39 particles with the Gaussian core exp(−2r²) in a periodic 2D cell

39 identical classical particles lie in a periodic cell of area 39, which is a 60° rhombus. They and their images interact by v(r) = exp(−2r²). Enclose e₀, the least value of the energy per particle e.

Bounds, including the one on the difference from the infinite crystal, are rounded outwards (lower ones down, upper ones up). Gaps come from the printed bounds.

The edges are 6.711, 6.711, and the wave exp(2πik·x) with indices (n₁ n₂) has k² = q/33.775, where q = n₁² + n₂² − n₁n₂. Take Ewald's split v = s + w with w = v and s = 0, as this Gaussian is wide, and let a hat denote the Fourier transform. Then e = b + ½ Σ s(r) + ½ Σ m ŵ(k). The first sum is over a particle's partners and images, averaged over particles, and the second over k ≠ 0, with m = |Σ exp(2πik·x)|²/1521. The constant is b = [ŵ(0) − w(0)]/2 = 0.285398163. Both sums are nonnegative, so e₀ ≥ 0.2853.

A Bravais lattice fits if its reciprocal basis has integer indices with determinant ±39. The best found are:
basis | q | first three r (partners) | ½ Σ m ŵ | e, at most
(2 −5) (7 2) | 39, 39 | 1.075 (6), 1.861 (6), 2.149 (6) | 0.01579578 | 0.30119395
(1 6) (7 3) | 31, 37 | 0.958 (2), 1.047 (2), 1.366 (2) | 0.024192 | 0.30960
(3 6) (8 3) | 27, 49 | 0.894 (2), 1.204 (4), 1.746 (4) | 0.03284 | 0.3183
(6 3) (1 7) | 27, 43 | 0.894 (2), 1.128 (2), 1.344 (2) | 0.0336 | 0.3190
None of 304 numerical descents beats the first.

Following Delsarte and Yudin, move a function g(x) = Σ g_k cos(2πk·x)/39 from the first sum to the second. Both stay nonnegative if g lies below s summed over images and g_k ≥ −ŵ(k), and the bound rises by [g₀ − g(0)]/2. Linear programs find g, and Taylor bounds on boxes prove the inequality. Gaps are relative to the 0.0158 between b and the upper bound. Unused waves have g_k = 0, so their ½ Σ m ŵ is dropped, which is listed for the best trial on the same scale. The relaxed (dual) optimum can give an unused wave an impossible m ≤ −0.002, and the first with k² < 5.5 is named.
q up to | waves | lower bound | gap | dropped | violated | seconds
9 | 36 | no gain | – | 100% | m(4 2) = −0.011 | 0.04
21 | 84 | no gain | – | 100% | m(10 5) = −0.011 | 0.05
37 | 138 | no gain | – | 100% | m(8 7) = −0.052 | 0.06
75 | 270 | 0.3011050 | 0.56% | under 0.1% | m(10 6) = −0.013 | 0.6 (second of two passes)
112 | 420 | 0.30119370 | 0.0016% | under 0.1% | – | 0.7 (second of two passes)
So 0.30119370 ≤ e₀ ≤ 0.30119395. The smallest gaps also reflect the solver's tolerance, which tightens from row to row.

Some waves of the best certificate, with m averaged over those related by symmetry (uncertified; 0 means zero within the solvers' tolerance):
indices | number | q | k | ŵ | ŵ + g_k | m, relaxed | m, trial
(1 1) | 6 | 1 | 0.172 | 1.36 | 1.23 | 0 | 0
(2 1) | 6 | 3 | 0.298 | 1.01 | 0.903 | 0 | 0
(2 2) | 6 | 4 | 0.344 | 0.876 | 0.772 | 0 | 0
(4 3) | 12 | 13 | 0.620 | 0.235 | 0.178 | 0 | 0
(4 4) | 6 | 16 | 0.688 | 0.152 | 0.105 | 0 | 0
(5 3) | 12 | 19 | 0.750 | 0.0978 | 0.0606 | 0 | 0
(5 4) | 12 | 21 | 0.789 | 0.0730 | 0.0405 | 0 | 0
(5 5) | 6 | 25 | 0.860 | 0.0407 | 0.0167 | 0 | 0
(6 3) | 6 | 27 | 0.894 | 0.0304 | 0.0108 | 0 | 0
(6 4) | 12 | 28 | 0.911 | 0.0263 | 0.00829 | 0 | 0
(6 5) | 12 | 31 | 0.958 | 0.0169 | 0.00311 | 0 | 0
(6 6) | 6 | 36 | 1.032 | 0.00816 | 2.0×10⁻⁷ | 0 | 0
(7 4) | 12 | 37 | 1.047 | 0.00705 | 2.0×10⁻⁷ | 0 | 0
(7 5) | 12 | 39 | 1.075 | 0.00527 | 0 | 0.50 | 0.50
(7 6) | 12 | 43 | 1.128 | 0.00293 | 1.3×10⁻⁷ | 0 | 0
(8 4) | 6 | 48 | 1.192 | 0.00141 | 4.9×10⁻⁵ | 0 | 0
(7 7) | 6 | 49 | 1.204 | 0.00122 | 0.00056 | 0 | 0
(8 5) | 12 | 49 | 1.204 | 0.00122 | 0.00038 | 0 | 0
(8 6) | 12 | 52 | 1.241 | 0.000788 | 0.00090 | 0 | 0
(8 7) | 12 | 57 | 1.299 | 0.000380 | 0.0011 | 0 | 0

The infinite triangular crystal has e = 0.301193943. The trial matches that, and nothing in this cell is more than 2.5×10⁻⁷ lower.